Boundary terms in a cluster bound for the extended Hubbard model on a chain with triangles and five sites per cell at n = 1

Spin-½ electrons move on an infinite one-dimensional lattice with sites A, B, C, D and E in each cell. Each cell's bonds, with the far end's cell offset in brackets, are of four types:
  α: A–B, C–E
  β: A–D, C–D
  γ: B–D, D–E
  δ: E–B(1)
Coordination numbers are 2 for A and C, 3 for B and E, and 4 for D.

  H = Σ_bonds [−t T_ij + V q_i q_j] + Σ_sites (U/2) q_i²,

with T_ij = Σ_σ (c†_iσ c_jσ + h.c.) and q_i = n_i − 1. Here t = 1, V = −0.5 and U = 3. There is n = 1 electron per site, and e is the ground-state energy per site.

Take the cluster A0 C0 D0 E0 B1, with sites numbered 1 to 5 in that order. Sites are named by position, so B1 is site B of cell 1. Which equalities between the means of equivalent operators raise its lower bound on e most, once the weights of H's own terms are optimized?

Bounds are rounded outwards (lower ones down, upper ones up). Gaps and percentages come from the printed numbers.

Averaging a ground state over the lattice's symmetries keeps its energy and gives equivalent terms equal means. The equivalent sites are A ~ C and B ~ E. So if a cluster operator h has the same total coefficient, for each type of term, as one cell of H − μ Σ q_i, then 5e = ⟨h⟩, which is at least the lowest level λ of h over all sectors of particle number and Sᶻ. Each bound has its own best μ, and a cluster's means refer to a mixture of the lowest states of h with the right density. The cluster has the bonds α 24, β 13 23, γ 34, δ 45. Equal weights give
  h = −2(T_24 + T_34) − (T_13 + T_23 + T_45) + 1.5(q_1² + q_2² + q_3² + q_4² + q_5²) − (q_2 q_4 + q_3 q_4) − 0.5(q_1 q_3 + q_2 q_3 + q_4 q_5) − μ[(q_1 + q_2 + q_3 + q_4 + q_5)],
and e ≥ −0.96609 at μ ≈ 0.00. The largest sector has 100 states. Some of the means that should agree are (uncertified)
  q_1² 0.244, q_2² 0.296;
  q_4² 0.367, q_5² 0.078;
  T_13 1.377, T_23 0.343;
  q_1 q_3 −0.150, q_2 q_3 −0.042;
  q_1 0.141, q_2 −0.051;
  q_4 −0.092, q_5 −0.004.
The optimized weights, at μ = 0.53, round to
  h = −2 T_24 − 0.41 T_13 − 1.59 T_23 − 2 T_34 − T_45 + 0.14 q_1² + 2.86 q_2² + 2.52 q_4² + 0.48 q_5² + 1.5 q_3² − q_2 q_4 − 0.33 q_1 q_3 − 0.67 q_2 q_3 − q_3 q_4 − 0.5 q_4 q_5 − 0.06 q_1 − q_2 − 1.23 q_4 + 0.17 q_5 − 0.53 q_3.
With 0, 1, 2, … electrons the lowest levels are about 6.65, 1.55, −2.98, −3.57, −3.90, −4.109, −4.099, −3.60, −2.31, −0.48, 1.35. The proved minimum gives e ≥ −4.10919/5 ≥ −0.82184. A separate certificate, not shown, has less rounded coefficients, and its own minimum over all particle numbers gives −0.82183.

Upper bounds come from trial states. Uncorrelated sites, filled at random so as to minimize just the on-site terms, have energy 0. A Hartree–Fock state in a doubled cell (local spins up to 0.29, hardly any net spin) gives e ≤ −0.59807. Matrix-product states of bond dimension 16, 40 and 100 give e ≤ −0.72931, −0.73137 and −0.73187. A gap is the distance from a lower bound to −0.73187, relative to the energy 0.73187 gained over the uncorrelated sites.

If operators F and G are equivalent in the lattice, a multiple of F − G may be added to h, and the best one forces ⟨F⟩ = ⟨G⟩. We write S_i for the spin at i, X_ij = Σ_σ (c†_iσ c_jσ + h.c.)(n_i,−σ − ½), Y_ij = Σ_σ (c†_iσ c_jσ + h.c.)(n_i,−σ − n_j,−σ)², S_ij = ½ c†_i σ c_j + h.c. (σ being the Pauli matrices) and R_kij = c†_k↑ c†_k↓ (c_i↓ c_j↑ + c_j↓ c_i↑) + h.c. For the five types of operator whose means disagree most, among simple ones on up to three orbitals, imposing just the most violated relation gives
  X_23 − X_13, with mean 0.084: e ≥ −0.81803;
  S_2·S_13 − S_1·S_23, with mean 0.065: e ≥ −0.81735;
  Y_23 − Y_13, with mean 0.047: e ≥ −0.81973;
  q_1 T_23 − q_2 T_13, with mean 0.042: e ≥ −0.82057;
  R_123 − R_213, with mean 0.041: e ≥ −0.82110.
Each step below makes such trials and keeps the best, reoptimizing all coefficients. An arrow is a translation, and ~ another symmetry.
step | F | G | their sites | ⟨F⟩, ⟨G⟩ before | both after | lower bound | its rise as a share of the starting gap
1 | S_2·S_13 | S_1·S_23 | C0 A0 D0 ~ A0 C0 D0 | 0.081, 0.016 | 0.053 | −0.81735 | 5.0%
2 | Y_23 | Y_13 | C0 D0 ~ A0 D0 | 0.740, 0.704 | 0.724 | −0.81660 | 0.8%
3 | R_123 | R_213 | A0 C0 D0 ~ C0 A0 D0 | −0.015, −0.054 | −0.038 | −0.81607 | 0.6%
4 | X_31 | X_32 | D0 A0 ~ D0 C0 | −0.060, −0.082 | −0.073 | −0.81576 | 0.3%
5 | q_1² S_2·S_3 | q_2² S_1·S_3 | A0 C0 D0 ~ C0 A0 D0 | −0.030, −0.039 | −0.037 | −0.81541 | 0.4%
6 | q_1 q_2² | q_2 q_1² | A0 C0 ~ C0 A0 | 0.007, −0.001 | 0.003 | −0.81527 | 0.2%
7 | q_2 T_13 | q_1 T_23 | C0 A0 D0 ~ A0 C0 D0 | 0.045, 0.035 | 0.041 | −0.81516 | 0.1%
8 | X_23 | X_13 | C0 D0 ~ A0 D0 | 0.020, 0.016 | 0.018 | −0.81513 | 0.03%
9 | q_2² T_13 | q_1² T_23 | C0 A0 D0 ~ A0 C0 D0 | 0.224, 0.218 | 0.222 | −0.81507 | 0.1%

Optimizing the weights of H's terms imposes 6 relations and gives −0.82183. Whole families, with P_ij = c†_i↑ c†_i↓ c_j↓ c_j↑ + h.c., add to that:
family | more relations | lower bound | share of that gap closed
+ X_ij | 4 | −0.81726 | 5.1%
+ S_k·S_ij | 1 | −0.81735 | 5.0%
+ q_i q_j² | 4 | −0.81785 | 4.4%
+ q_k S_i·S_j | 1 | −0.81826 | 4.0%
+ Y_ij | 1 | −0.81973 | 2.3%
+ q_k² S_i·S_j | 1 | −0.81981 | 2.2%
+ q_i² q_j² | 1 | −0.82038 | 1.6%
+ q_k² T_ij | 1 | −0.82056 | 1.4%
+ q_k T_ij | 1 | −0.82057 | 1.4%
+ R_kij | 1 | −0.82110 | 0.8%
+ S_i·S_j | 1 | −0.82150 | 0.4%
+ P_ij | 1 | −0.82155 | 0.3%
+ the families on up to two orbitals together | 12 | −0.81662 | 5.8%
+ the families on up to three orbitals together | 18 | −0.81489 | 7.7%
The first eight families' largest mismatches at the optimized weights are X_23 0.040 against X_13 −0.044; S_2·S_13 0.081 against S_1·S_23 0.016; q_3 q_1² −0.010 against q_3 q_2² −0.044; q_2 S_1·S_3 −0.001 against q_1 S_2·S_3 −0.032; Y_23 0.745 against Y_13 0.698; q_1² S_2·S_3 −0.010 against q_2² S_1·S_3 −0.028; q_2² q_3² 0.122 against q_1² q_3² 0.109; q_2² T_13 0.213 against q_1² T_23 0.178.
The last row took 0.2 s from a warm start, and the nine chosen relations reach 97% of its gain over their starting point.

The gap 0.08302 of the best bound splits among the terms of H by the difference of their uncertified means:
term | coefficient per site | mean in the bound | in the best trial state | part of the gap
q_i² on A and C | 0.6 | 0.237 | 0.263 | 0.016
q_i² on B and E | 0.6 | 0.320 | 0.316 | −0.002
q_i² on D | 0.3 | 0.345 | 0.350 | 0.002
T_ij on α bonds | −0.4 | 0.754 | 0.856 | −0.041
q_i q_j on α bonds | −0.2 | −0.065 | −0.068 | 0.001
T_ij on β bonds | −0.4 | 0.990 | 1.003 | −0.005
q_i q_j on β bonds | −0.2 | −0.087 | −0.084 | −0.001
T_ij on γ bonds | −0.4 | 0.884 | 0.688 | 0.078
q_i q_j on γ bonds | −0.2 | −0.086 | −0.050 | −0.007
T_ij on δ bonds | −0.2 | 1.312 | 1.078 | 0.047
q_i q_j on δ bonds | −0.1 | −0.141 | −0.095 | −0.005

Result: −0.81489 ≤ e ≤ −0.73187, a gap of 11%. The lower bound comes from adding the families on up to three orbitals together, by a separate certificate that is not shown. The best mean-field energy found, −0.59807, is too high by 0.13380 to 0.21682.